Ground state of 3 logarithmic charges on the half-line x > −6 beside 2 fixed charges

3 classical unit charges move on the half-line x > −6, with the pair energy −ln|x − x′|. Each also has the energy U(x) = (1/2)x − ln|x + 6| − ln|x|, from a uniform field, a charge 1 fixed at −6 and a charge 1 fixed at 0. Find the lowest energy E₀, and how many charges lie on each side of 0.

Bounds, including the cost of any other n, are rounded outwards (lower ones down, upper ones up). Gaps come from the printed bounds.

With the order fixed, and the number n of charges left of 0, every term is convex, so the energy lies above its tangent plane and a stationary point is that sector's minimum. Following Stieltjes, let y = Π(x − x_i). The force on x_i from the other mobile charges is y″/(2y′), and must equal U′ = 1/2 − 1/(x + 6) − 1/x. So (x² + 6x)y″ + (−x² − 2x + 12)y′ vanishes at all 3 zeros of y, and is a multiple of y. The leading power fixes the factor as −3x + λ, with λ still free.

Moving −3xy to the left leaves a tridiagonal eigenvalue problem for λ:
1 ↦ 3x
x ↦ 2x² − 2x + 12
x² ↦ x³ − 2x² + 36x
x³ ↦ 72x²
The leading minors of λ minus this matrix, by the three-term recursion, are
λ
λ² + 2λ − 36
λ³ + 4λ² − 104λ − 72
λ⁴ + 4λ³ − 176λ² − 216λ + 2592

The last has 4 real roots. Each gives a y with a different n, as isolating its zeros in interval arithmetic shows, so every sector is covered. Σx and E use the unrounded zeros.
λ | Σx | zeros | n | E, at least
−14.343 | 14.343 | 1.193, 4.044, 9.105 | 0 | −8.3443
−4.536 | 4.536 | −4.919, 2.261, 7.195 | 1 | −12.9449
3.501 | −3.501 | −5.243, −3.371, 5.113 | 2 | −14.453473
11.378 | −11.378 | −5.41, −4.025, −1.942 | 3 | −13.2898
Each sector attains its E, so −14.453473 ≤ E₀ ≤ −14.453472, with n = 2. Any other n costs at least 1.1 more. For n = 2, y ≈ x³ + 3.501x² − 26.37x − 90.37.

Cluster bounds, for comparison. Averaging over all subsets of m charges, E is 6/(m(m − 1)) times the mean energy of a subset in the weaker field tU, with t = (m − 1)/2. The same equation gives a subset's minimum. The last column is the gap per pair, relative to the unit coupling.
m | t | best positions | minimum | factor | lower bound | gap
2 | 1/2 | −4.899, 4.899 | −5.11365 | 3 | −15.341 | 30%